22 + 4 unequal charges on the sphere S³ with the Riesz repulsion 1/r²

26 classical particles lie on the unit sphere in ℝ⁴: 22 of kind A with charge q = 1 and 4 of kind B with charge q = 10. A pair at chord distance r has the energy qq′ times 1/r². Enclose the lowest total energy E₀.

Bounds are rounded outwards (lower ones down, upper ones up). Unless stated otherwise, gaps come from the printed bounds.

With t = x·y = 1 − r²/2, two unit charges have f(t) = 1/(2 − 2t). The zonal polynomials of S³ are P₁ = t, P₂ = (4t² − 1)/3, P₃ = 2t³ − t, P₄ = (16t⁴ − 12t² + 1)/5, … By the addition theorem, Σ_ij z_i z_j P_k(t_ij) ≥ 0 for any weights z.

First take z = q. Then any h = Σ c_k P_k ≤ f with c₁, c₂, … ≥ 0 gives E₀ ≥ [3844c₀ − 422h(1)]/2, as Σq = 62 and Σq² = 422. That is the Delsarte–Yudin problem for M = 1922/211 ≈ 9.109 equal particles. If their low multipoles vanished, a particle's partners would have Σ t^j = M⟨t^j⟩ − 1, with the uniform average ⟨t^j⟩, that is −1, 1.2773, −1, 0.1386, … The best h of degree m touches f at the nodes t of their Gauss or Radau rule, with weights w, and proves 211 Σ w f. The table uses the unrounded t and w.
m | t (w) | f(t) | lower bound
1 | −0.123 (8.11) | 0.4451 | 761
2 | −1 (1.27), 0.039 (6.84) | 0.2500, 0.5203 | 817.9
3 | −0.813 (1.87), 0.083 (6.24) | 0.2758, 0.5452 | 826.7

A single h touches f at the same t for all pairs, whatever their charges. Instead give pairs of the kinds a and b their own h_ab = c_ab + Σ G_k[a, b] P_k ≤ f. If the matrices G_k are positive semidefinite, each multipole term T_k = ½ Σ_ij q_i q_j G_k[a_i, a_j] P_k(t_ij) is nonnegative, and E is a constant plus Σ_pairs qq′(f − h_ab) + Σ T_k. A certificate of degree 4, checked in interval arithmetic, is
h_AA = 0.7065 + 0.991 P₁ + 0.926 P₂ + 0.685 P₃ + 0.292 P₄
h_AB = 0.6338 + 0.682 P₁ + 0.422 P₂ + 0.148 P₃
h_BB = 0.5587 + 0.47 P₁ + 0.193 P₂ + 0.032 P₃
The G_k pass an exact positivity test, with determinants 0.00065, 0.00063, 1.6×10⁻⁵, 0. The constant is qq′c_ab for each pair, less ½q² Σ_k G_k[a, a] for each particle:
E₀ ≥ 231 × 0.7065 + 880 × 0.6338 + 600 × 0.5587 − 11 × 2.894 − 200 × 0.695 = 885.3315.

Semidefinite programs give the best certificates. The middle columns are the dual optimum's nearest shell with at least 0.05 partners, as t (partners), and are uncertified.
degree | A around A | A around B | B around B | lower bound | seconds
1 | 0.067 (21) | −0.081 (22) | −0.253 (3) | 770 | 0.05
2 | 0.336 (17.62) | 0.104 (17.56) | −0.208 (2.97) | 838.8 | 0.08
4 | 0.616 (8.31) | 0.225 (15.92) | −0.242 (2.74) | 885.6 | 0.1
5 | 0.656 (6.42) | 0.278 (14.41) | −0.221 (2.39) | 894.39 | 0.1
6 | 0.676 (5.5) | 0.298 (13.81) | −0.227 (2.28) | 897.20 | 0.2
10 | 0.67 (5.55) | 0.309 (13.38) | −0.229 (2.29) | 897.53 | 0.3
18 | 0.67 (5.54) | 0.309 (13.39) | −0.229 (2.29) | 897.53 | 0.6

The best of 800 numerical descents has its nearest pairs in these ranges (up to four in a row).
pairs | t (partners) | energy of all such pairs
A around A | 0.72 to 0.59 (5.82), 0.43 (0.36), 0.24 (0.18), 0.15 to 0.07 (2.55) | 163.013
A around B | 0.41 (1), 0.34 to 0.33 (6), 0.26 (6), −0.26 (2) | 505.061
B around B | −0.17 (2), −0.66 (1) | 231.032
So 897.53 ≤ E₀ ≤ 899.11. Relative to the correlation energy (the 811.9 saved over random positions), the gap is 8.9% with a single h of degree 3, and with matrices 16% at degree 1, 7.4% at 2, 1.7% at 4, 0.58% at 5, 0.24% at 6, 0.19% at 10 and 0.19% at 18.

From unrounded values, the last gap comes from f − h on AB pairs (31%), f − h on AA pairs (25%), T₄ (13%), T₇ (10%) and other terms, each no larger (21% in all). In the degree-18 certificate, the top eigenvectors of G₁, G₂, …, times the charges, weight a B 6.45, 4.08, 1.75, −0.24, −1.55, −1.75, 0.26 times as much as an A, against the charge ratio 10.